Choosing moments to bound the energy of a C₁₄H₁₄ hydrocarbon with one hexagon in the Pariser–Parr–Pople model

The molecule is C₁₄H₁₄, with the SMILES C=CC(C=C)=Cc1cccc(C=C)c1. Its 14 carbons, numbered in that order, have one π orbital each, and the 14 bonds are 1–2–3–4–5, 6–7–…–13, 3–6, 7–14 and 11–14. The Hamiltonian is H = −Σ tᵢⱼhᵢⱼ + U Σ nᵢ↑nᵢ↓ + Σ Vᵢⱼ(nᵢ − 1)(nⱼ − 1), where hᵢⱼ = Σσ (c†ᵢσ cⱼσ + h.c.) hops along a bond. The hopping tᵢⱼ is 2.6 eV on 1–2, 3–6, 4–5 and 12–13, 2.2 eV on 2–3, 3–4, 6–7 and 11–12, and 2.4 eV on the other bonds, with U = 8 eV. The geometry is idealized as flat, with bonds of 1.4 Å, regular rings, radial bonds from the rings and 120° angles in the chains; 1–2–3–4, 6–3–4–5, 2–3–6–7, 3–6–7–14 and 14–11–12–13 are trans. The last sum has each pair of atoms once. At r Å apart, Vᵢⱼ is the screened form U/(2√(1 + 0.6117r²)) rounded to 0.01 eV, which at the shortest distances gives 2.70 eV at 1.40 Å, 1.87 eV at 2.42 Å and 1.66 eV at 2.80 Å.

E₀ is the lowest energy of this finite lattice model with 14 π electrons. Which of 10 families of constraints raise a lower bound on it most?

Bounds are rounded outwards (lower ones down, upper ones up), and in the table of candidates, shares between 1.5% and 2% are rounded down. Unless stated otherwise, gaps and percentages come from the printed numbers.

The Hückel levels are ±5.348, ±4.610, ±3.512, ±2.745, ±2.600, ±1.774 and ±1.153 eV, so 14 free electrons close a shell below a gap of 2.306 eV, at a total of −43.48 eV. With the interaction, the best determinant found, which breaks spin symmetry with |n↑ − n↓| up to 0.48, gives E₀ ≤ −24.669 eV, and a matrix-product state of bond dimension 200 gives E₀ ≤ −27.842 eV. Their difference, 3.173 eV, serves as the correlation energy.

A ground state makes the matrix ⟨A†B⟩ positive semidefinite for A, B in any list of operators, and has ⟨A†(Σnᵢ − 14)⟩ = 0, so the least ⟨H⟩ under these conditions is a lower bound. The first list has 1, cᵢσ, nᵢ, nᵢ↑nᵢ↓, cᵢ↑cᵢ↓, the spins Sᵢ and their adjoints. Averaging over spin rotations and particle–hole conjugation leaves 427 unknown moments, and the bound is −43.484 eV, which up to rounding is no better than dropping the interaction. No state has the optimal moments found. They make atom 12 empty, single and double with probabilities p₀ = 0.000, p₁ = 1.000 and p₂ = 0.000, for which Cauchy–Schwarz limits √(⟨h₁₁,₁₂⟩² + ⟨h₁₂,₁₃⟩²) to √(8p₁)(√p₀ + √p₂) = 0.00, yet they have √(0.728² + 1.859²) = 2.00.

At atom 3 the equations of motion are
  [c₃↑, H] = −2.2c₂↑ − 2.2c₄↑ − 2.6c₆↑ + 8n₃↓c₃↑ + φc₃↑,
  [n₃↓c₃↑, H] = 8n₃↓c₃↑ + φn₃↓c₃↑ − 2.2(n₃↓c₂↑ − S⁻₃c₂↓ + c†₂↓c₃↑c₃↓) − 2.2(n₃↓c₄↑ − S⁻₃c₄↓ + c†₄↓c₃↑c₃↓) − 2.6(n₃↓c₆↑ − S⁻₃c₆↓ + c†₆↓c₃↑c₃↓),
where φ = 2.7(n₂ − 1) + 2.7(n₄ − 1) + 2.7(n₆ − 1) + 1.87(n₁ − 1) + … is the potential of the other atoms.
They suggest some of these 10 candidates, each taken together with adjoints, spin-rotated images and i ↔ j:
- Hubbard operators: nᵢ↓cᵢ↑ on the 14 atoms
- spin-flip hops: c†ᵢ↑cⱼ↓ on the 14 bonds
- singlet pairs: cᵢ↑cⱼ↓ − cᵢ↓cⱼ↑ on the 14 bonds
- spin-dressed electrons: Sᶻᵢcⱼ↑ + S⁻ᵢcⱼ↓ on the 14 bonds
- charge-dressed electrons: nᵢcⱼ↑ on the 14 bonds
- spin twists: Sᵢ×Sⱼ on the 14 bonds
- spin-dressed Hubbard operators: Sᶻᵢ(nⱼ↓ − ½)cⱼ↑ + S⁻ᵢ(nⱼ↑ − ½)cⱼ↓ on the 14 bonds
- distant charge dressings: nᵢcₖ↑ on the 17 pairs i, k two bonds apart
- distant pair dressings: c†ₖ↓cᵢ↑cᵢ↓ on the 17 pairs i, k two bonds apart
- three-site density matrices: ρ ⪰ 0 on the 17 connected triples

Each round tries every candidate left. The table gives the share of the remaining gap that it closes, and the best is kept. A row ends when its family is kept, and too large means over 3500 moments. Nothing tried in round 6 reaches 2%, so we stop there. Figures for sets whose bounds aren't printed use unrounded values.

candidate | round 1 | round 2 | round 3 | round 4 | round 5 | round 6
Hubbard operators | 83%
spin-flip hops | 16% | 0% | 0% | 4% | 2%
singlet pairs | 52% | 0% | 0% | 0% | 0% | 1%
spin-dressed electrons | 0% | 25% | 34%
charge-dressed electrons | 60% | 43%
spin twists | 0% | 0% | 0% | 1.5% | 1% | too large
spin-dressed Hubbard operators | 0% | 11% | 18% | 12% | too large | too large
distant charge dressings | 0% | 21% | 32% | 40%
distant pair dressings | 0% | 12% | 6% | 7% | too large | too large
three-site density matrices | 74% | 34% | 13% | 14% | too large | too large

round | added | moments | largest block | seconds for the kept set | E₀ ≥ | gap/correlation energy
1 | Hubbard operators | 560 | 28 | 0.1 | −30.506 | 84%
2 | charge-dressed electrons | 1061 | 56 | 0.7 | −29.361 | 48%
3 | spin-dressed electrons | 1858 | 84 | 3.4 | −28.849 | 32%
4 | distant charge dressings | 3190 | 118 | 12 | −28.444 | 19%
5 | spin-flip hops | 3355 | 118 | 16 | −28.429 | 18%

The spin-dressed electrons work together with the Hubbard operators: they raise the bound by under 0.001 eV in round 1, but by 0.653 eV in round 2. Once the Hubbard operators are in, the gain from three-site density matrices falls from 11.630 eV to 0.892 eV. Leaving one family out of the final set multiplies its gap by 3.3 (Hubbard operators), 2.4 (charge-dressed electrons), 1.76 (spin-dressed electrons), 1.66 (distant charge dressings) and 1.03 (spin-flip hops).

Here are some uncertified moments of the optima found, beside the trial state's. Spin correlations are left out where the energy needn't fix them yet.

moment | round 1 | round 2 | round 5 | trial state
⟨n₁↑n₁↓⟩ | 0.121 | 0.122 | 0.134 | 0.138
⟨n₂↑n₂↓⟩ | 0.154 | 0.153 | 0.155 | 0.156
⟨n₃↑n₃↓⟩ | 0.161 | 0.158 | 0.166 | 0.172
⟨n₄↑n₄↓⟩ | 0.153 | 0.156 | 0.156 | 0.155
⟨n₅↑n₅↓⟩ | 0.120 | 0.123 | 0.134 | 0.138
⟨h₁₂⟩ | 1.612 | 1.610 | 1.643 | 1.681
⟨h₂₃⟩ | 0.828 | 0.786 | 0.720 | 0.656
⟨h₃₄⟩ | 0.827 | 0.798 | 0.722 | 0.653
⟨h₃₆⟩ | 1.320 | 1.339 | 1.426 | 1.506
⟨h₄₅⟩ | 1.607 | 1.611 | 1.645 | 1.681
⟨S₁·S₂⟩ | – | – | −0.467 | −0.481
⟨S₂·S₃⟩ | – | – | −0.111 | −0.077
⟨S₃·S₄⟩ | – | – | −0.110 | −0.076
⟨S₃·S₆⟩ | – | – | −0.364 | −0.378

The mean occupations per one-electron orbital, each rounded on its own, are:

level | round 1 | round 2 | round 5 | trial state
−5.348 | 1.978 | 1.969 | 1.957 | 1.956
−4.610 | 1.970 | 1.962 | 1.946 | 1.941
−3.512 | 1.948 | 1.940 | 1.930 | 1.924
−2.745 | 1.918 | 1.908 | 1.911 | 1.911
−2.600 | 1.899 | 1.892 | 1.896 | 1.895
−1.774 | 1.818 | 1.817 | 1.858 | 1.878
−1.153 | 1.676 | 1.673 | 1.775 | 1.838
1.153 | 0.324 | 0.327 | 0.225 | 0.162
1.774 | 0.182 | 0.183 | 0.142 | 0.122
2.600 | 0.101 | 0.108 | 0.104 | 0.105
2.745 | 0.082 | 0.092 | 0.089 | 0.089
3.512 | 0.052 | 0.060 | 0.070 | 0.076
4.610 | 0.030 | 0.038 | 0.054 | 0.059
5.348 | 0.022 | 0.031 | 0.043 | 0.044

With the multipliers checked in interval arithmetic, the families kept give −28.429 ≤ E₀ ≤ −27.842 eV.